Lower bounds from spin-reflection positivity for a ring of 14 sites in the attractive Hubbard model

The 14 sites have one orbital each, and the 14 bonds are 1–2–…–14 and 1–14. The Hamiltonian is H = −t Σ hᵢⱼ + U Σ nᵢ↑nᵢ↓, where hᵢⱼ = Σσ (c†ᵢσ cⱼσ + h.c.) hops along a bond. Here t = 1 and U = −6, so energies are in units of t.

E(N) is the lowest energy of this finite lattice model with N electrons. We certify E(4) and its even neighbours.

Bounds are rounded outwards (lower ones down, upper ones up), unless marked ≈. Differences and percentages come from the printed numbers, and errors marked < are rounded up.

Every multiplet of 4 electrons has a state with two of each spin. Its amplitudes form a 91×91 matrix W, indexed by the up and down occupations a and b. H acts as L(W) = TW + WT + D∘W, where T is the one-body operator for two spinless fermions, ∘ multiplies entries and D(a, b) = −6a·b. So D is minus a Gram matrix.

Replacing a Hermitian W by |W| can't raise that term and changes no other, so some lowest state has W₀ ⪰ 0 (Lieb). If W ≻ 0 and L(W) ⪰ eW, then E(4) tr(W₀W) = tr(W₀L(W)) ≥ e tr(W₀W). This matrix form of Barta's bound needs only 91×91 factorizations for 8,281 amplitudes. The one-electron levels are ±2, ±1.802 (twice), ±1.247 (twice) and ±0.445 (twice). W = 1 has L(W) = 2T − 12, so the lowest two give e ≈ 2×(−3.802) − 12 = −19.604. The best determinant found gives −13.35299 and a converged Lanczos vector −14.38893. Errors below are measured from the latter, as shares of the correlation energy between the two, 1.03594.

The matrix exp(−βT) is a number-projected BCS state, and multiplying its entries by exp(−gD), a Gutzwiller factor, keeps it positive. With tr W² = 1 and δ = 10⁻⁷ added to the diagonal, the largest e and the Rayleigh quotient bracket E(4) (a dash is below −100):

β | g = 0 | g = 0.05 | g = 0.1 | g = 0.2 | g = 0.3
0.15 | [−16.9, −13.66] | [−17.5, −13.3] | [−18.0, −13.0] | [−18.7, −12.6] | [−19.1, −12.3]
0.3 | [−15.6, −14.22] | [−15.9, −14.06] | [−16.6, −13.75] | [−17.8, −13.1] | [−18.5, −12.6]
0.4 | [−22.4, −14.17] | [−15.03, −14.25] | [−15.9, −14.04] | [−17.2, −13.39] | [−18.2, −12.8]
0.7 | [−64, −13.2] | [−23.6, −14.06] | [−15.09, −14.324] | [−16.0, −13.91] | [−17.3, −13.2]
1.5 | [–, −11.5] | [−38, −12.8] | [−21.5, −13.79] | [−16.5, −14.19] | [−16.4, −13.63]
3 | [–, −10.5] | [−45, −11.8] | [−27, −12.9] | [−19.4, −13.93] | [−17.5, −13.67]

The best lower bound here, at β = 0.4 and g = 0.05, errs by 62%, and the best upper bound, at β = 0.7 and g = 0.1, by 6.3%. Lanczos vectors grown from W = 1 needn't be positive, so δ is tuned for their lower bounds.

steps | least eigenvalue of W | δ | E(4) ≥ | error | E(4) ≤ | error
4 | 0.02 | 0.03 | −14.99 | 58% | −14.294 | 9.2%
8 | 0.01 | 0.01 | −14.70 | 30% | −14.368 | 2.0%
12 | 0.01 | 0.003 | −14.59 | 19% | −14.3828 | 0.59%
16 | 0.009 | 0.003 | −14.54 | 15% | −14.3878 | 0.11%
24 | 0.009 | 3×10⁻⁵ | −14.3921 | 0.31% | −14.38893 | <0.0010%

After 38 Lanczos steps, W's eigenvalues begin 0.343, 0.343, 0.245, 0.240 and 0.240. With δ = 10⁻⁷ it proves −14.38894 ≤ E(4) ≤ −14.38893, in 0.02 s. Other sectors go the same way.

N | size of W | free electrons | E(N) ≥ | E(N) ≤ | E(N) − E(N − 2)
2 | 14 | −4.000 | −7.2112 | −7.2111 | –
4 | 91 | −7.604 | −14.3890 | −14.3889 | [−7.1779, −7.1777]
6 | 364 | −11.208 | −21.4892 | −21.4891 | [−7.1003, −7.1001]
8 | 1001 | −13.702 | −28.4560 | −28.4558 | [−6.9669, −6.9666]

So at N = 4 the next pair costs 0.0774 to 0.0778 more than the last, against 0.000 for free electrons.